Certifying the spin gap of a C₁₁H₁₁ radical with one hexagon in the Hubbard model

The molecule is C₁₁H₁₁, with the SMILES [CH2]c1ccc(C(=C)C=C)cc1. Its 11 carbons, numbered in that order, have one π orbital each, and the 11 bonds are 1–2–…–7, 8–9, 10–11, 2–11, 5–10 and 6–8. The Hamiltonian is H = −t Σ hᵢⱼ + U Σ nᵢ↑nᵢ↓, where hᵢⱼ = Σσ (c†ᵢσ cⱼσ + h.c.) hops along a bond. Here t = 1 and U = 2, so energies are in units of t.

For 11 π electrons in this finite lattice model, E(S) is the lowest energy with total spin S. Which spin lies lowest, and by how much?

Bounds are rounded outwards (lower ones down, upper ones up). Gaps and percentages come from the rounded numbers.

The Hückel levels are ±2.251, ±1.795, ±1.161, ±1, ±0.603 and 0, so 11 free electrons leave an open shell, with one in the orbital at 0. That level is spanned by 2|1⟩ − |3⟩ + |5⟩ − |7⟩ − |11⟩. Atoms 1, 3, 5, 7, 8 and 11 form one sublattice, against five in the other, so Lieb's theorem gives S = 1/2, but not the size of the gap. The table has the first four of the six possible spins.

S | multiplets | free electrons | E(S) ≤ (Lanczos vector)
1/2 | 104,544 | −13.62 | −9.146
3/2 | 81,675 | −12.41 | −8.370
5/2 | 24,200 | −10.41 | −7.020
7/2 | 2,904 | −8.09 | −5.435

The trial states suggest Δ = E(3/2) − E(1/2) ≈ 0.776, but a positive lower bound on Δ needs a lower bound on E(3/2) above −9.146. We minimize ⟨H⟩ over moments for which ⟨A†B⟩ is a positive semidefinite matrix, and verify the dual solution in interval arithmetic. The sector enters as ⟨A†Z⟩ = 0 for Z = Σnᵢ − 11 and the total Sᶻ − S and S⁺, which annihilate a multiplet's top state. Moments are averaged over particle–hole conjugation and the symmetry (3↔11, 4↔10). Rung 0 draws A and B from 1, cᵢσ, nᵢ, nᵢ↑nᵢ↓, cᵢ↑cᵢ↓ and the spins Sᵢ, and each later rung adds a family, all together with adjoints, spin-rotated images and i ↔ j.

rung | added | moments | seconds | E(1/2) ≥ | E(3/2) ≥ | Δ ≥ | Δ ≤
0 | – | 328 and 328 | 0.3 | −13.620 | −12.414 | −3.268 | 5.250
1 | nᵢ↓cᵢ↑ on the 11 atoms | 443 and 443 | 0.5 | −9.568 | −8.830 | 0.316 | 1.198
2 | Sᶻᵢcⱼ↑ + S⁻ᵢcⱼ↓ on the 11 bonds | 834 and 834 | 1.9 | −9.320 | −8.575 | 0.571 | 0.950
3 | Sᶻᵢcₖ↑ + S⁻ᵢcₖ↓ on the 14 pairs i, k two bonds apart | 1624 and 1624 | 8.2 | −9.254 | −8.530 | 0.616 | 0.884
4 | c†ⱼ↓cᵢ↑cᵢ↓ on the 11 bonds | 2443 and 2443 | 22 | −9.247 | −8.511 | 0.635 | 0.877
5 | c†ᵢσ cⱼσ′ and cᵢσ cⱼσ′ on the 11 bonds | 2871 and 2871 | 30 | −9.233 | −8.484 | 0.662 | 0.863
6 | nᵢcⱼ↑ on the 11 bonds | 3840 and 3840 | 74 | −9.204 | −8.454 | 0.692 | 0.834

Rung 1 is the first to prove Δ > 0, and the last bracket is 18% as wide as the expected gap. For the other spins, rung 1 without the condition on S⁺ gives E(S) ≥ −7.527 for all S ≥ 5/2. So the ground state is a doublet, and these bounds put every other spin at least 0.692 higher. The differences of each rung's two lower bounds, 0.738, 0.745, 0.724, 0.736, 0.749 and 0.750 from rung 1 on, are only estimates. At rung 3, a rotation-invariant mixture with only ⟨S²⟩ ≥ 15/4 has 796 moments and gives E(3/2) ≥ −9.277, a loss of 0.747. Keeping Sᶻ = 3/2 but dropping the condition on S⁺ gives −8.530, with no loss at these digits.

Some uncertified moments at rung 6, beside the symmetry-averaged trial states', are:

moment | S = 1/2, optimum | S = 1/2, trial | S = 3/2, optimum | S = 3/2, trial
⟨Sᶻ₁⟩ | 0.306 | 0.333 | 0.358 | 0.362
⟨Sᶻ₂⟩ | −0.042 | −0.051 | −0.019 | −0.031
⟨Sᶻ₃⟩ | 0.080 | 0.087 | 0.084 | 0.078
⟨Sᶻ₄⟩ | −0.027 | −0.036 | 0.026 | 0.003
⟨Sᶻ₅⟩ | 0.067 | 0.075 | 0.057 | 0.055
⟨Sᶻ₆⟩ | −0.018 | −0.024 | 0.087 | 0.094
⟨Sᶻ₇⟩ | 0.081 | 0.072 | 0.397 | 0.416
⟨Sᶻ₈⟩ | 0.008 | 0.009 | 0.080 | 0.085
⟨h₁₂⟩ | 1.108 | 1.098 | 0.988 | 1.004
⟨h₂₃⟩ | 1.028 | 1.035 | 1.067 | 1.072
⟨h₃₄⟩ | 1.339 | 1.344 | 1.264 | 1.307
⟨h₄₅⟩ | 1.108 | 1.123 | 1.092 | 1.120
⟨h₅₆⟩ | 0.793 | 0.755 | 0.836 | 0.787
⟨h₆₇⟩ | 1.446 | 1.493 | 0.739 | 0.692
⟨h₆₈⟩ | 0.798 | 0.777 | 1.251 | 1.317
⟨h₈₉⟩ | 1.631 | 1.648 | 0.970 | 0.893
electrons per orbital at −1.000 | 1.916 | 1.927 | 1.880 | 1.923
electrons per orbital at −0.603 | 1.832 | 1.853 | 1.093 | 1.034
electrons per orbital at 0.000 | 1.000 | 1.000 | 1.000 | 1.000
electrons per orbital at 0.603 | 0.168 | 0.147 | 0.907 | 0.966
electrons per orbital at 1.000 | 0.084 | 0.073 | 0.120 | 0.077

For other values of U the first rungs give these lower bounds on Δ.

U | E(1/2) ≤ | E(3/2) ≤ | difference | rung 1 | rung 2 | rung 3 | rung 4
1 | −11.168 | −10.212 | 0.956 | 0.781 | 0.877 | 0.896 | 0.907
4 | −6.272 | −5.734 | 0.538 | −0.326 | 0.139 | 0.246 | 0.263
8 | −3.565 | −3.258 | 0.307 | −0.575 | −0.107 | 0.056 | 0.064
16 | −1.854 | −1.695 | 0.159 | −0.401 | −0.100 | 0.034 | 0.036